Quantum Max Cut on a graph with 6 vertices and 10 edges, with weights

On 6 qubits, hᵢⱼ = (1 − SWAPᵢⱼ)/2 projects on a singlet. Bound the top eigenvalue λ of Σ w hᵢⱼ over the 10 edges:
w = 3 on 1–2
w = 2 on 1–5, 3–4, 4–5, 4–6
w = 1 on 2–3, 2–6, 3–5, 3–6, 5–6

Bounds are rounded outwards (lower ones down, upper ones up). Percentages come from the printed bounds, and the share of λ that the matching achieves is rounded down.

Any state's score bounds λ from below. A maximum cut, {1,3,6} | {2,4,5}, misses 3–6, 4–5, and scores 13/2 as a product state. Singlets on the matching 1–2, 3–5, 4–6 leave 1/4 on the other edges, and score 6 + 10/4 = 8.5.

From above, a star of d edges has Σh ≤ (d+1)/2, so the positive parts of 2⟨h⟩ − 1 form a fractional matching. Its dual, yᵢ + yⱼ ≥ w with y = 3/2 on {1,2,4} and 1/2 on {3,5,6}, gives λ ≤ (16 + 6)/2 = 11.

Squares of Hermitian operators are nonnegative, and expand by h² = h and {hᵢⱼ, hᵢₖ} = (hᵢⱼ + hᵢₖ − hⱼₖ)/2. Images are under (3 6).
  (3 − 2(h₁₂ + h₁₅))² = 9 − 6(h₁₂ + h₁₅) − 2h₂₅, weight 306
  (7 − 4h₁₂ − 3(h₂₃ + h₂₆))² = 49 − 28h₁₂ − 22.5(h₂₃ + h₂₆) − 6(h₁₃ + h₁₆) − 4.5h₃₆, weight 33
  (8 − 3h₂₃ − 5(h₃₄ + h₃₆) − 4h₃₅)² = 64 − 18h₂₃ − 25(h₃₄ + h₃₆) − 22h₃₅ − 7.5(h₂₄ + h₂₆) − 6h₂₅ − 10(h₄₅ + h₅₆) − 12.5h₄₆, weight 7, 2 images
  (8 − 5(h₃₄ + h₄₆) − 4h₄₅)² = 64 − 32.5(h₃₄ + h₄₆) − 28h₄₅ − 10(h₃₅ + h₅₆) − 12.5h₃₆, weight 39
  (3 − 2(h₃₄ + h₃₅ + h₄₅))² = 9 − 6(h₃₄ + h₃₅ + h₄₅), weight 51, 2 images
The weighted sum is ≥ 0, with constant 306×9 + 33×49 + 2×7×64 + 39×64 + 2×51×9 = 8681. Dropping non-edges, each coefficient of −h should reach 920w:
  1–2: 306×6 + 33×28 = 2760
  1–5: 306×6 = 1836, short by 4
  2–3, 2–6: 33×22.5 + 7×18 + 7×7.5 = 921
  3–4, 4–6: 7×25 + 7×12.5 + 39×32.5 + 51×6 = 1836, short by 4 each
  3–5, 5–6: 7×22 + 7×10 + 39×10 + 51×6 = 920
  3–6: 33×4.5 + 2×7×25 + 39×12.5 = 986
  4–5: 2×7×10 + 39×28 + 2×51×6 = 1844
Since h ≤ 1, λ ≤ (8681 + 12)/920 < 9.4490.

Diagonalization certifies 9.25616 ≤ λ ≤ 9.25617. Measured from the lower end, the stars are 19% off and these squares 2.1%. At level k of a hierarchy, a semidefinite program finds the best sum of squares of degree-k polynomials in Paulis or swaps:
  Pauli level 1 (11 moments): λ ≤ 11.6003, 25% off
  swap level 1 (38 moments): λ ≤ 9.25617, <0.001% off
  Pauli level 2 (38 moments): λ ≤ 9.25617, <0.001% off
  swap level 2 (47 moments, 0.1 s): λ ≤ 9.25617, <0.001% off

Total spin 3 scores 0. For each lower total spin S, the top eigenvalue, and its bound from swap level 1 with ⟨hS²⟩ = S(S+1)⟨h⟩ imposed:
  S = 2, irrep [5,1], dimension 6 − 1 = 5: x/2 ≈ 4.634, where x⁴ − 26x³ + 240x² − 914x + 1176 = 0; bound 4.635
  S = 1, irrep [4,2], dimension 15 − 6 = 9: 8.234; bound 8.246
  S = 0, irrep [3,3], dimension 20 − 15 = 5: x/2 ≈ 9.256, where x³ − 38x² + 450x − 1652 = 0; bound 9.257
Only S = 0 has a bound reaching λ.

By the printed squares alone, the matching achieves 8.5/9.4490 ≥ 89.9% of λ.